Quantum Max Cut on a tree with 6 vertices

On 6 qubits, hᵢⱼ = (1 − SWAPᵢⱼ)/2 projects on a singlet. Bound the top eigenvalue λ of Σ hᵢⱼ over the 5 edges 1–2, 2–3, 2–5, 4–5, 5–6.

Bounds are rounded outwards (lower ones down, upper ones up). Percentages come from the printed bounds, and the share of λ that the matching achieves is rounded down.

Any state's score bounds λ from below. A maximum cut, {1,3,5} | {2,4,6}, takes every edge, and scores 5/2 as a product state. Singlets on the matching 2–3, 5–6 leave 1/4 on the other edges, and score 2 + 3/4 = 2.75.

From above, a star of d edges has Σh ≤ (d+1)/2, so the positive parts of 2⟨h⟩ − 1 form a fractional matching. Its dual, yᵢ + yⱼ ≥ 1 with y = 1 on {2,5} (0 elsewhere), gives λ ≤ (5 + 2)/2 = 3.5.

Squares of Hermitian operators are nonnegative, and expand by h² = h and {hᵢⱼ, hᵢₖ} = (hᵢⱼ + hᵢₖ − hⱼₖ)/2. Images are under the 8 symmetries generated by (4 6), (1 3) and (1 4)(2 5)(3 6).
  (5 − 3(h₁₂ + h₂₃) − h₂₅)² = 25 − 15(h₁₂ + h₂₃) − 6h₂₅ − 4.5h₁₃ − 1.5(h₁₅ + h₃₅), weight 4, 2 images
  (7 − 4(h₁₂ + h₂₃) − 2h₂₅)² = 49 − 28(h₁₂ + h₂₃) − 16h₂₅ − 8h₁₃ − 4(h₁₅ + h₃₅), weight 3, 2 images
The weighted sum is ≥ 0, with constant 2×4×25 + 2×3×49 = 494. Dropping non-edges, each coefficient of −h should reach 144:
  1–2, 2–3, 4–5, 5–6: 4×15 + 3×28 = 144
  2–5: 2×4×6 + 2×3×16 = 144
So λ ≤ 494/144 < 3.4306.

Diagonalization certifies 3.41421 ≤ λ ≤ 3.41422. Measured from the lower end, the stars are 2.5% off and these squares 0.48%. At level k of a hierarchy, a semidefinite program finds the best sum of squares of degree-k polynomials in Paulis or swaps:
  Pauli level 1 (5 moments): λ ≤ 5.0001, 46% off
  swap level 1 (16 moments): λ ≤ 3.41422, <0.001% off
  Pauli level 2 (16 moments): λ ≤ 3.41422, <0.001% off
  swap level 2 (21 moments): λ ≤ 3.41422, <0.001% off

Total spin 3 scores 0. For each lower total spin S, the top eigenvalue, and its bound from swap level 1 with ⟨hS²⟩ = S(S+1)⟨h⟩ imposed:
  S = 2, irrep [5,1], dimension 6 − 1 = 5: x/2 ≈ 2.281, where x² − 5x + 2 = 0; bound 2.281
  S = 1, irrep [4,2], dimension 15 − 6 = 9: x/2 ≈ 3.313, where x³ − 11x² + 32x − 20 = 0; bound 3.324
  S = 0, irrep [3,3], dimension 20 − 15 = 5: x/2 ≈ 3.414, where x² − 8x + 8 = 0; bound 3.415
Only S = 0 has a bound reaching λ.

By the printed squares alone, the matching achieves 2.75/3.4306 ≥ 80.1% of λ.